Anticommutation bounds for the Γ model on an 11-site fragment of the honeycomb lattice

With Pauli matrices X, Y, Z on 11 sites, H is the sum of
−YᵢZⱼ − ZᵢYⱼ on i–j = 2–3, 4–5, 6–7, 9–11
−XᵢZⱼ − ZᵢXⱼ on i–j = 1–3, 5–8, 6–9
−XᵢYⱼ − YᵢXⱼ on i–j = 2–5, 3–6, 7–10, 8–9
Bound its lowest eigenvalue E₀.

Bounds, including those on the stars' eigenvalues, are rounded outwards (lower ones down, upper ones up). Percentages come from the printed bounds.

The 22 terms alone give E₀ ≥ −22×1 = −22. If strings P anticommute in pairs, (Σ cP)² = Σ c². Split H into such groups, and add up their minima:
  −Y₂Z₃ − Z₁X₃ − Y₃X₆ ≥ −√3
  −Z₂Y₃ − X₁Z₃ − X₃Y₆ ≥ −√3
  −Y₄Z₅ − X₅Z₈ − X₂Y₅ ≥ −√3
  −Z₄Y₅ − Z₅X₈ − Y₂X₅ ≥ −√3
  −Y₆Z₇ − Y₇X₁₀ ≥ −√2
  −Z₆Y₇ − X₇Y₁₀ ≥ −√2
  −Y₉Z₁₁ − X₆Z₉ − Y₈X₉ ≥ −√3
  −Z₉Y₁₁ − Z₆X₉ − X₈Y₉ ≥ −√3
So E₀ ≥ −6×√3 − 2×√2 ≥ −13.221.

Or split H into stars, each with half of each of one site's bonds. Their lowest eigenvalues are at least −1 for {1,4,10,11}, −1.367 for {2,7,8} and −1.708 for {3,5,6,9}, so E₀ ≥ −14.933.

From above, take a stabilizer state with Z₆Y₇ = Y₉Z₁₁ = Z₉Y₁₁ = X₁Z₃ = Z₁X₃ = X₅Z₈ = Z₅X₈ = Y₇X₁₀ = +1. The other 14 terms average 0, as each anticommutes with one of these (Y₂Z₃ with Z₁X₃, Z₂Y₃ with X₁Z₃, Y₄Z₅ with X₅Z₈, Z₄Y₅ with X₅Z₈, Y₆Z₇ with Y₇X₁₀, X₆Z₉ with Z₆Y₇, Z₆X₉ with Y₉Z₁₁, X₂Y₅ with X₅Z₈, …). So E₀ ≤ −8×1 = −8.

A Lanczos vector on 2048 states certifies E₀ ≤ −12.25650. Relative to that upper bound, the groups are 7.9% off, the stars 22% and the stabilizer state 35%. A moment bound minimizes ⟨H⟩ requiring only ⟨O†O⟩ ≥ 0, for O in the span of 1 and:
  the 33 single Paulis (495 moments after symmetry): no gain over −22
  the 22 terms, knowing only which anticommute (Lovász): E₀ ≥ −13.205, 7.7% off
  the terms, with their true products (208 moments): E₀ ≥ −13.205, 7.7% off
  + all strings on a site or bond (3735 moments, 11 s): E₀ ≥ −12.763, 4.1% off

Uncertified means of each type of term:
term | Lovász | last relaxation | a ground state
YZ | 0.607 | 0.589 | 0.583
ZY | 0.607 | 0.575 | 0.566
XZ | 0.570 | 0.562 | 0.529
ZX | 0.570 | 0.558 | 0.532
XY | 0.616 | 0.592 | 0.555
YX | 0.616 | 0.595 | 0.564